Proving the ground-state spin of a seven-site piece of the square lattice as a site energy varies

The sites, with one orbital each, lie on a square grid:

     1
 2   3   4   5
     6       7

The six nearest-neighbour bonds are 2–3–4–5, 1–3, 3–6 and 5–7. The Hamiltonian is H = −t Σ hᵢⱼ + U Σ nᵢ↑nᵢ↓, where hᵢⱼ = Σσ (c†ᵢσ cⱼσ + h.c.) hops along a bond. Here t = 1 and U = 8, so energies are in units of t.

Let H(λ) be this Hamiltonian with the energy of sites 1, 2 and 6 lowered by λ. E(S) is the finite model's lowest energy with five electrons and total spin S. Which spin is lowest at each point of 1 ≤ λ ≤ 4?

Lower bounds are rounded down, intervals where the spin is proved are rounded inwards, and those that contain a crossing outwards. Percentages come from the printed intervals.

Values on a grid prove nothing in between, but each E is a minimum of functions linear in λ, and so is concave. It therefore lies above the chord through any two lower bounds, between their points, and below the straight line ⟨H(λ)⟩ of any one trial state, whose slope is that state's occupation of the shifted sites, with a minus sign. The lower bounds below come from verified Cholesky factorizations (the numbers of multiplets are 490 for S = 1/2 and 224 for S = 3/2; 0.5 s in all), and the lines from the lowest state at each point, rounded upwards.

λ | E(1/2) ≥ | line above E(1/2) | E(3/2) ≥ | line above E(3/2) | other spins ≥
1 | −6.6198 | −4.0157 − 2.6039λ | −6.5071 | −3.7597 − 2.7472λ | −6.0134
1.98 | −9.2628 | −3.7633 − 2.7774λ | −9.2625 | −3.5853 − 2.8672λ | −8.7412
2 | −9.3184 | −3.7578 − 2.7802λ | −9.3199 | −3.5815 − 2.8691λ | −8.7978
2.5 | −10.7244 | −3.621 − 2.8413λ | −10.7656 | −3.4848 − 2.9122λ | −10.2233
4 | −15.1180 | −3.0299 − 3.022λ | −15.2096 | −3.1768 − 3.0081λ | −14.5772

The lines above E(3/2) from λ = 2.5 and 4 meet at λ ≈ 3.2117, at a height of −12.8379. The nearest rival chord, under E(1/2), is at −12.8090 there and clears both ends too, so S = 3/2 on that whole interval. Between λ = 2.5 and 2, the chord under E(1/2) minus the line −3.4848 − 2.9122λ above E(3/2) goes from 0.0409 to −0.0092, which gives S = 3/2 from 2.5 down to 2.092. The points were chosen one at a time, each near the middle of a long stretch that was still open. Using every interval's chords and the lines from its two ends, they decide this much:

point added | proved | share of the range left open
1 and 4 | S = 1/2 on (1, 1.37); S = 3/2 on (3.48, 4) | 70%
2 | S = 1/2 on (1, 1.94); S = 3/2 on (2, 2.04) and (3.16, 4) | 39%
2.5 | S = 1/2 on (1, 1.947); S = 3/2 on (1.993, 4) | 1.5%
1.98 | S = 1/2 on (1, 1.981); S = 3/2 on (1.9851, 4) | 0.14%

The doublet and the quartet cross somewhere in 1.9810 ≤ λ ≤ 1.9851. At λ = 1.98 their lines' slopes are −2.7774 and −2.8672, so raising λ favours the quartet.